The best order of 9 unequal line charges in a linear harmonic trap

9 classical particles move on the x axis: 6 of kind A (charge q = 1, trap energy 0.5x²), 2 of kind B (charge q = 3, trap energy 0.5x²) and 1 of kind C (charge q = 6, trap energy 0.5x²). A pair at distance r adds −qq′ ln r. Find the order in the ground state, and enclose its energy E₀.

Bounds, including the cost of other orders, are rounded outwards (lower ones down, upper ones up), and the closest rival's energy down and its slack up. Percentages come from the printed bounds.

Clusters first. Write each trap energy as kx²/2. The k total 9, so Lagrange's identity bounds the trap energy below by Σ_pairs kk′r²/18, and each pair can be minimized alone.
pair | number | energy | best r | minimum
AA | 15 | (1/18)r² − ln r | 3 | −0.5986
AB | 12 | (1/18)r² − 3 ln r | 5.196 | −3.4438
AC | 6 | (1/18)r² − 6 ln r | 7.348 | −8.9670
BB | 1 | (1/18)r² − 9 ln r | 9 | −15.2750
BC | 2 | (1/18)r² − 18 ln r | 12.728 | −36.7884
So E₀ ≥ −192.96. The sum of a triple's three such pair energies has the minimum (certified as below) AAA −1.4493 (×20), AAB −7.1395 (×30), AAC −18.1859 (×15), BAB −22.0897 (×6), BAC −49.1978 (×12), BBC −85.7326 (×1). Each pair lies in 7 triples, and dividing the total by 7 gives E₀ ≥ −189.23. The 126 clusters of 4, divided by 21, give −186.29. The 126 clusters of 5, divided by 35, give −183.66.

In a fixed order each pair energy is convex in x′ − x, so it lies above its tangent at trial positions, a constant force qq′/r. The particles then decouple. With G the net force on one from the others, minimizing kx²/2 − Gx gives E ≥ E_trial − Σ (kx − G)²/(2k) for that whole order. Take BBAAAAAAC at −6.7, −3.7, −1.5, −0.7, 0, 0.8, 1.6, 2.4, 7.8. For each later particle, a row gives the distance, the pair energy and the force on that particle.
B₁ | 3, −9.888, 3 | 5.2, −4.946, 0.577 | 6, −5.375, 0.5 | 6.7, −5.706, 0.448 | 7.5, −6.045, 0.4 | 8.3, −6.349, 0.361 | 9.1, −6.625, 0.33 | 14.5, −48.135, 1.241
B₂ | 2.2, −2.365, 1.364 | 3, −3.296, 1 | 3.7, −3.925, 0.811 | 4.5, −4.512, 0.667 | 5.3, −5.003, 0.566 | 6.1, −5.425, 0.492 | 11.5, −43.962, 1.565
A₃ | 0.8, 0.223, 1.25 | 1.5, −0.405, 0.667 | 2.3, −0.833, 0.435 | 3.1, −1.131, 0.323 | 3.9, −1.361, 0.256 | 9.3, −13.38, 0.645
A₄ | 0.7, 0.357, 1.429 | 1.5, −0.405, 0.667 | 2.3, −0.833, 0.435 | 3.1, −1.131, 0.323 | 8.5, −12.84, 0.706
A₅ | 0.8, 0.223, 1.25 | 1.6, −0.47, 0.625 | 2.4, −0.875, 0.417 | 7.8, −12.325, 0.769
A₆ | 0.8, 0.223, 1.25 | 1.6, −0.47, 0.625 | 7, −11.675, 0.857
A₇ | 0.8, 0.223, 1.25 | 6.2, −10.947, 0.968
A₈ | 5.4, −10.118, 1.111
particle | G | kx | slack
B₁ | −6.857 | −6.7 | 0.012
B₂ | −3.465 | −3.7 | 0.028
A₃ | −1.635 | −1.5 | 0.0091
A₄ | −0.81 | −0.7 | 0.0061
A₅ | 0.294 | 0 | 0.043
A₆ | 0.687 | 0.8 | 0.0064
A₇ | 1.342 | 1.6 | 0.033
A₈ | 2.582 | 2.4 | 0.017
C₉ | 7.862 | 7.8 | 0.0019
The rows' pair energies sum to −93.069 − 68.488 − 16.887 − 14.852 − 13.447 − 11.922 − 10.724 − 10.118, and the trap adds 65.560. The minimum for BBAAAAAAC is therefore in [−174.11, −173.94].

trial for BBAAAAAAC | lower | upper | gap/(Σ_pairs qq′)
equal spacing 1.8 from −7.2, matched to the equilibrium | −214 | −148 | 50%
equilibrium rounded to 0.1 | −174.11 | −173.94 | 0.13%
equilibrium rounded to 0.01 | −173.97869 | −173.97796 | 0.00055%
equilibrium rounded to 0.001 | −173.9781328 | −173.9781258 | 5.3×10⁻⁶%
Here Σ_pairs qq′ = 132. Measured from the final upper bound, the cluster bounds leave 14%, 12%, 9.3% and 7.3%.

The closest rival, BAAAAAABC, taken at −6, −2.9, −2, −1.3, −0.5, 0.2, 1, 3, 8.5, has the unbalanced forces −0.055, 0.101, −0.193, 0.331, −0.24, 0.112, 0.07, −0.038, −0.086, so it can't go below its energy less its slack, −171.236 − 0.122 = −171.358. Certifying all 128 orders (up to reflection) at their equilibria, in interval arithmetic, took 0.4 s. The table has the lowest 14 and the highest two.
rank | order | spacings | E, at least
1 | BBAAAAAAC | 3.09, 2.12, 0.81, 0.75, 0.74, 0.78, 0.88, 5.40 | −173.9781276
2 | BAAAAAABC | 3.15, 0.86, 0.76, 0.73, 0.74, 0.80, 1.97, 5.47 | −171.26
3 | BABAAAAAC | 3.04, 1.12, 1.64, 0.78, 0.75, 0.78, 0.88, 5.42 | −169.76
4 | BAAAAABAC | 3.15, 0.85, 0.76, 0.73, 0.76, 1.53, 1.23, 5.35 | −168.05
5 | BAABAAAAC | 3.11, 0.83, 1.13, 1.41, 0.76, 0.78, 0.87, 5.43 | −167.43
6 | BAAAABAAC | 3.15, 0.85, 0.76, 0.74, 1.31, 1.22, 0.87, 5.41 | −166.60
7 | BAAABAAAC | 3.14, 0.84, 0.76, 1.19, 1.29, 0.78, 0.87, 5.43 | −166.42
8 | ABAAAAABC | 0.96, 2.09, 0.81, 0.75, 0.75, 0.80, 1.99, 5.47 | −162.95
9 | ABBAAAAAC | 0.89, 2.35, 1.67, 0.78, 0.75, 0.78, 0.88, 5.44 | −161.01
10 | ABAAAABAC | 0.95, 2.09, 0.81, 0.75, 0.76, 1.54, 1.22, 5.37 | −159.64
11 | ABABAAAAC | 0.91, 2.06, 1.19, 1.42, 0.76, 0.78, 0.87, 5.45 | −158.74
12 | ABAAABAAC | 0.94, 2.09, 0.80, 0.76, 1.33, 1.21, 0.86, 5.43 | −158.09
13 | AABAAAABC | 0.80, 0.96, 1.69, 0.78, 0.76, 0.81, 2.00, 5.47 | −158.09
14 | ABAABAAAC | 0.93, 2.08, 0.80, 1.22, 1.28, 0.78, 0.87, 5.45 | −157.82
127 | AAABBCAAA | 0.79, 0.67, 0.90, 2.04, 3.10, 1.35, 0.68, 0.79 | −103.25
128 | AAABCBAAA | 0.79, 0.66, 0.89, 2.78, 2.78, 0.89, 0.66, 0.79 | −100.18
The first equilibrium's energy is at most −173.9781275. So −173.9781276 ≤ E₀ ≤ −173.9781275, and the ground state is BBAAAAAAC. Any inequivalent order costs at least 2.7 more, about 2.0% of Σ_pairs qq′.